Certifying the spin gap of [5]dendralene in the Pariser–Parr–Pople model

The molecule is C₁₀H₁₂, with the SMILES C=CC(=C)C(=C)C(=C)C=C. Its 10 carbons, numbered in that order, have one π orbital each, and the nine bonds are 1–2–3–4, 5–6, 7–8, 9–10, 3–5, 5–7 and 7–9. The Hamiltonian is H = −Σ tᵢⱼhᵢⱼ + U Σ nᵢ↑nᵢ↓ + Σ Vᵢⱼ(nᵢ − 1)(nⱼ − 1), where hᵢⱼ = Σσ (c†ᵢσ cⱼσ + h.c.) hops along a bond. The hopping tᵢⱼ is 2.2 eV on 2–3, 3–5, 5–7 and 7–9, and 2.6 eV on the other bonds, with U = 8 eV. The geometry is idealized as flat, with bonds of 1.4 Å and 120° angles; 1–2–3–5, 2–3–5–7, 3–5–7–9 and 5–7–9–10 are trans. The last sum has each pair of atoms once. At r Å apart, Vᵢⱼ is the screened form U/(2√(1 + 0.6117r²)) rounded to 0.01 eV, which at the shortest distances gives 2.70 eV at 1.40 Å, 1.87 eV at 2.42 Å and 1.66 eV at 2.80 Å.

For 10 π electrons in this finite lattice model, E(S) is the lowest energy with total spin S. Which spin lies lowest, and by how much?

Bounds are rounded outwards (lower ones down, upper ones up). Gaps and percentages come from the rounded numbers.

The Hückel levels are ±5.129, ±3.923, ±2.600, ±1.723 and ±1.318 eV, so 10 free electrons close a shell below a gap of 2.636 eV. Atom by atom, the frontier orbitals are (0.26, 0.13, −0.23, −0.45, 0.26, 0.51, −0.23, −0.45, 0.13, 0.26) at −1.318 eV and (0.26, −0.13, −0.23, 0.45, −0.26, 0.51, −0.23, 0.45, −0.13, 0.26) at 1.318 eV. Atoms 1, 3, 6, 7 and 10 form one sublattice, against five in the other, so Ovchinnikov's rule suggests S = 0. The table has the first four of the six possible spins.

S | multiplets | free electrons | E(S) ≤ (Lanczos vector)
0 | 19,404 | −29.39 | −18.653
1 | 29,700 | −26.75 | −16.768
2 | 12,375 | −23.30 | −14.490
3 | 1,925 | −18.10 | −11.299

The trial states suggest Δ = E(1) − E(0) ≈ 1.885 eV, but a positive lower bound on Δ needs a lower bound on E(1) above −18.653 eV. We minimize ⟨H⟩ over moments for which ⟨A†B⟩ is a positive semidefinite matrix, and verify the dual solution in interval arithmetic. The sector enters as ⟨A†Z⟩ = 0 for Z = Σnᵢ − 10 and the total Sᶻ − S and S⁺, which annihilate a multiplet's top state. Moments are averaged over particle–hole conjugation and the symmetry (1↔10, 2↔9, 3↔7, 4↔8). Rung 0 draws A and B from 1, cᵢσ, nᵢ, nᵢ↑nᵢ↓, cᵢ↑cᵢ↓ and the spins Sᵢ, and each later rung adds a family, all together with adjoints, spin-rotated images and i ↔ j.

rung | added | moments | seconds | E(0) ≥ | E(1) ≥ | Δ ≥ | Δ ≤
0 | – | 119 and 208 | 0.3 | −29.386 | −26.750 | −8.097 | 12.618
1 | nᵢ↓cᵢ↑ on the 10 atoms | 152 and 279 | 0.3 | −20.138 | −18.922 | −0.269 | 3.370
2 | c†c and cc on all 45 pairs (the D, Q and G conditions) | 852 and 2169 | 29 | −18.819 | −17.071 | 1.582 | 2.051
3 | Sᶻᵢcⱼ↑ + S⁻ᵢcⱼ↓ on the 9 bonds | 924 and 2311 | 31 | −18.779 | −17.031 | 1.622 | 2.011
4 | nᵢcⱼ↑ on the 9 bonds | 1046 and 2564 | 34 | −18.754 | −17.002 | 1.651 | 1.986
5 | c†ⱼ↓cᵢ↑cᵢ↓ on the 9 bonds | 1218 and 2917 | 44 | −18.729 | −16.973 | 1.680 | 1.961
6 | Sᶻᵢcₖ↑ + S⁻ᵢcₖ↓ on the 11 pairs i, k two bonds apart | 1493 and 3523 | 57 | −18.713 | −16.946 | 1.707 | 1.945

Rung 2 is the first to prove Δ > 0, and the last bracket is 13% as wide as the expected gap. For the other spins, rung 1 without the condition on S⁺ gives E(S) ≥ −16.399 eV for all S ≥ 2. So the ground state is a singlet, as the sublattice count suggested, and these bounds put every other spin at least 1.707 eV higher. The differences of each rung's two lower bounds, 1.216, 1.748, 1.748, 1.752, 1.756 and 1.767 eV from rung 1 on, are only estimates. At rung 2, a rotation-invariant mixture with only ⟨S²⟩ ≥ 2 has 852 moments and gives E(1) ≥ −18.271 eV, a loss of 1.200 eV. Keeping Sᶻ = 1 but dropping the condition on S⁺ gives −17.081 eV, a loss of 0.010 eV.

Some uncertified moments at rung 6, beside the symmetry-averaged trial states', are:

moment | S = 0, optimum | S = 0, trial | S = 1, optimum | S = 1, trial
⟨Sᶻ₁⟩ | 0.000 | 0.000 | 0.080 | 0.068
⟨Sᶻ₂⟩ | 0.000 | 0.000 | 0.008 | 0.003
⟨Sᶻ₃⟩ | 0.000 | 0.000 | 0.039 | 0.038
⟨Sᶻ₄⟩ | 0.000 | 0.000 | 0.214 | 0.216
⟨Sᶻ₅⟩ | 0.000 | 0.000 | 0.042 | 0.052
⟨Sᶻ₆⟩ | 0.000 | 0.000 | 0.275 | 0.297
⟨h₁₂⟩ | 1.683 | 1.689 | 1.526 | 1.571
⟨h₂₃⟩ | 0.647 | 0.635 | 0.786 | 0.754
⟨h₃₄⟩ | 1.584 | 1.599 | 1.166 | 1.177
⟨h₃₅⟩ | 0.629 | 0.606 | 0.868 | 0.879
⟨h₅₆⟩ | 1.584 | 1.605 | 1.063 | 1.020
electrons per orbital at −1.723 | 1.858 | 1.860 | 1.674 | 1.695
electrons per orbital at −1.318 | 1.812 | 1.828 | 1.236 | 1.235
electrons per orbital at 1.318 | 0.188 | 0.172 | 0.764 | 0.765
electrons per orbital at 1.723 | 0.142 | 0.140 | 0.326 | 0.305